Relaxation rate of a facilitated spin chain with a softened constraint

In equilibrium the sites of an infinite chain independently hold 0 or 1, with probabilities 2/3 and 1/3. Site i is redrawn at rate 1 if at least one of the sets {i − 1}, {i + 1, i + 2} and {i + 1, i + 3} holds only 1's, and at rate 1/20 otherwise. Bound the generator's gap Δ.

All bounds are rounded outwards (lower ones down, upper ones up). The percentage width comes from the printed bounds, as does the percentage after “at least”, which is rounded down.

Minus the generator is H = Σhᵢ, where hᵢ = g(1 − average over site i), and the rate g depends on the context, which is written with a dot for that site. Comparison with independent sites gives Δ ≥ 1/20.

On 2 free sites (in parentheses) between fixed ones, the nonzero blocks of H are
0(00,01,10,11)000 (and 1 more with this spectrum): [[2,−1,−1,0], [−2,3,0,−1], [−2,0,22,−20], [0,−2,−40,42]]/60, characteristic polynomial x(20x − 1)(600x² − 660x + 41), eigenvalues 0, 1/20, (33 − √843)/60, (33 + √843)/60
0(00,01,10,11)010 (and 2 more with this spectrum): [[2,−1,−1,0], [−2,22,0,−20], [−2,0,22,−20], [0,−40,−40,80]]/60, characteristic polynomial x(30x − 11)(30x² − 52x + 3), eigenvalues 0, (26 − √586)/30, 11/30, (26 + √586)/30
0(00,01,10,11)101 (and 7 more with this spectrum): [[21,−20,−1,0], [−40,60,0,−20], [−2,0,22,−20], [0,−40,−40,80]]/60, characteristic polynomial x(x − 1)(60x² − 123x + 25), eigenvalues 0, 0.229, 1, 1.82
1(00,01,10,11)101 (and 2 more with this spectrum): [[2,−1,−1,0], [−2,3,0,−1], [−2,0,3,−1], [0,−2,−2,4]]/3, eigenvalues 0, 1 (×2), 2

On 3 free sites, the slowest blocks of H are
0(000,001,010,011,100,101,110,111)000 (and 1 more with this spectrum): [[3,−1,−1,0,−1,0,0,0], [−2,4,0,−1,0,−1,0,0], [−2,0,23,−20,0,0,−1,0], [0,−2,−40,62,0,0,0,−20], [−2,0,0,0,23,−1,−20,0], [0,−2,0,0,−2,24,0,−20], [0,0,−2,0,−40,0,62,−20], [0,0,0,−40,0,−40,−40,120]]/60, eigenvalues 0, 0.0593, 0.0799, 0.145, 0.303, …
0(000,001,010,011,100,101,110,111)010 (and 1 more with this spectrum): [[3,−1,−1,0,−1,0,0,0], [−2,23,0,−20,0,−1,0,0], [−2,0,23,−20,0,0,−1,0], [0,−40,−40,100,0,0,0,−20], [−2,0,0,0,23,−1,−20,0], [0,−2,0,0,−2,24,0,−20], [0,0,−2,0,−40,0,62,−20], [0,0,0,−40,0,−40,−40,120]]/60, eigenvalues 0, 0.0687, 0.125, 0.303, 0.386, …

Upper bounds. A test function Σₓe^(ikx)uₓ gives Δ ≤ f/S, its Dirichlet form over its variance, per site. Below, [w] is 1 where the string w occurs and 0 elsewhere. For u = [00000] at k = 0, f sums probability × rate × |change|² over one direction of each move that contributes: 0000(1→0)0000 256/19683 × 1/30 × 25; 0000(1→0)0001 128/19683 × 1/30 × 16; 0000(1→0)001 64/6561 × 1/30 × 9; 0000(1→0)01 32/2187 × 1/30 × 4; 0000(1→0)100 64/6561 × 1/30 × 1; 0000(1→0)101 32/6561 × 2/3 × 1; 0000(1→0)11 16/2187 × 2/3 × 1; 1000(1→0)0000 128/19683 × 1/30 × 16; 1000(1→0)0001 64/19683 × 1/30 × 9; 1000(1→0)001 32/6561 × 1/30 × 4; 1000(1→0)01 16/2187 × 1/30 × 1; 100(1→0)0000 64/6561 × 1/30 × 9; 100(1→0)0001 32/6561 × 1/30 × 4; 100(1→0)001 16/2187 × 1/30 × 1; 10(1→0)0000 32/2187 × 1/30 × 4; 10(1→0)0001 16/2187 × 1/30 × 1; 1(1→0)0000 16/729 × 2/3 × 1. S is the Fourier sum of the covariances at all distances, and both come from unrounded values. The best few distinct bounds from each length of string, with k the best multiple of π/2 or π/3 for each u:
u | mean | covariance at distance 0, 1, … | k | S | f | Δ ≤
[0] | 2/3 | 2/9 | 0 | 2/9 | 392/3645 | 196/405
[00] | 4/9 | 20/81, 8/81 | 0 | 4/9 | 356/3645 | 89/405
[01] | 2/9 | 14/81, −4/81 | 0 | 2/27 | 4/135 | 2/5
[000] | 8/27 | 152/729, 80/729, 32/729 | 0 | 376/729 | 886/10935 | 0.158
[001] | 4/27 | 92/729, −16/729, −16/729 | π/3 | 92/729 | 62/1215 | 93/230
[0000] | 16/81 | 1040/6561, 608/6561, 320/6561, 128/6561 | 0 | 3152/6561 | 728/10935 | 0.139
[00000] | 32/243 | 0.114, 0.0704, 0.0412, 0.0217, … | 0 | 0.398 | 0.0536 | 0.135
[000000] | 64/729 | 0.0801, 0.0508, 0.0313, 0.0183, … | 0 | 0.308 | 0.0423 | 0.138
Optimizing u on 2, 3, 7, 9 sites (2, 4, 64, 256 parameters, 0.6 s) gives Δ ≤ 0.181, 0.137, 0.1131, 0.1123 at k = 0.

Lower bounds. Let εₘ be the least nonzero level of m consecutive terms with the worst fixed boundary. Terms more than 3 apart commute, so their products are ≥ 0, and ‖h‖ ≤ 1. Squaring the block and adding its translates, as Knabe did, then gives Δ ≥ (mεₘ − 3²)/(m − 3), which no length below makes positive. More flexibly, a semidefinite program makes Σᵢⱼhᵢhⱼ/(m − |i − j|) − γΣhᵢ/m + Y⊗1 − 1⊗Y ≥ 0 on the block, where Y acts on the excited states of m − 1 terms, within each class of strings that they connect. Over all translates Y cancels and only distant products are missing, so H² ≥ γH and Δ ≥ γ.
m | largest matrix | εₘ ≥ | that boundary | unknowns in Y | γ | seconds
4 | 16 | 0.0681 | 0…000 | 448 | 0.0951 | 0.2
5 | 32 | 0.0757 | 0…000 | 1920 | 0.1065 | 2
6 | 64 | 0.0814 | 0…000 | 7936 | 0.1102 | 58
7 | 128 | 0.0847 | 0…000 | – | not run | 0.09
8 | 256 | 0.0861 | 0…000 | – | not run | 0.4

What mattered at m = 5. Each version of that inequality is limited by a worst block state (uncertified), whose products at distance 0, 1, … add up to about the best γ, in units of its energy. With Y = 0 it has 62, 18, 10, 7, 3% of its energy on successive terms (averaged over degenerate states), whereas Y forces equal shares.
version | % of its energy in the leading contexts | products by distance | γ
Y = 0 | 0·110: 19, 0·000: 17, 0·101: 13, 0·111: 11, the rest: 40 | 0.610, −0.282, −0.262, −0.201, 0.014 | none
no products beyond distance 3 | 0·000: 66, 1·000: 11, 0·001: 6, 0·110: 4, the rest: 13 | 0.2670, −0.2042, 0.0260, 0.0092 | 0.0980
full | 0·000: 61, 1·000: 13, 0·001: 7, 0·110: 4, the rest: 15 | 0.299, −0.240, 0.032, 0.009, 0.007 | 0.1065

So 0.1102 ≤ Δ ≤ 0.1123, a width of 1.9% of the upper bound. The level ε₈ ≤ 0.0862, with 39, 29, 17, 8, 4, 2, 1, <1% of its energy on successive terms (averaged over its degenerate states), lies at least 21% below Δ: the ends put it inside the bulk gap.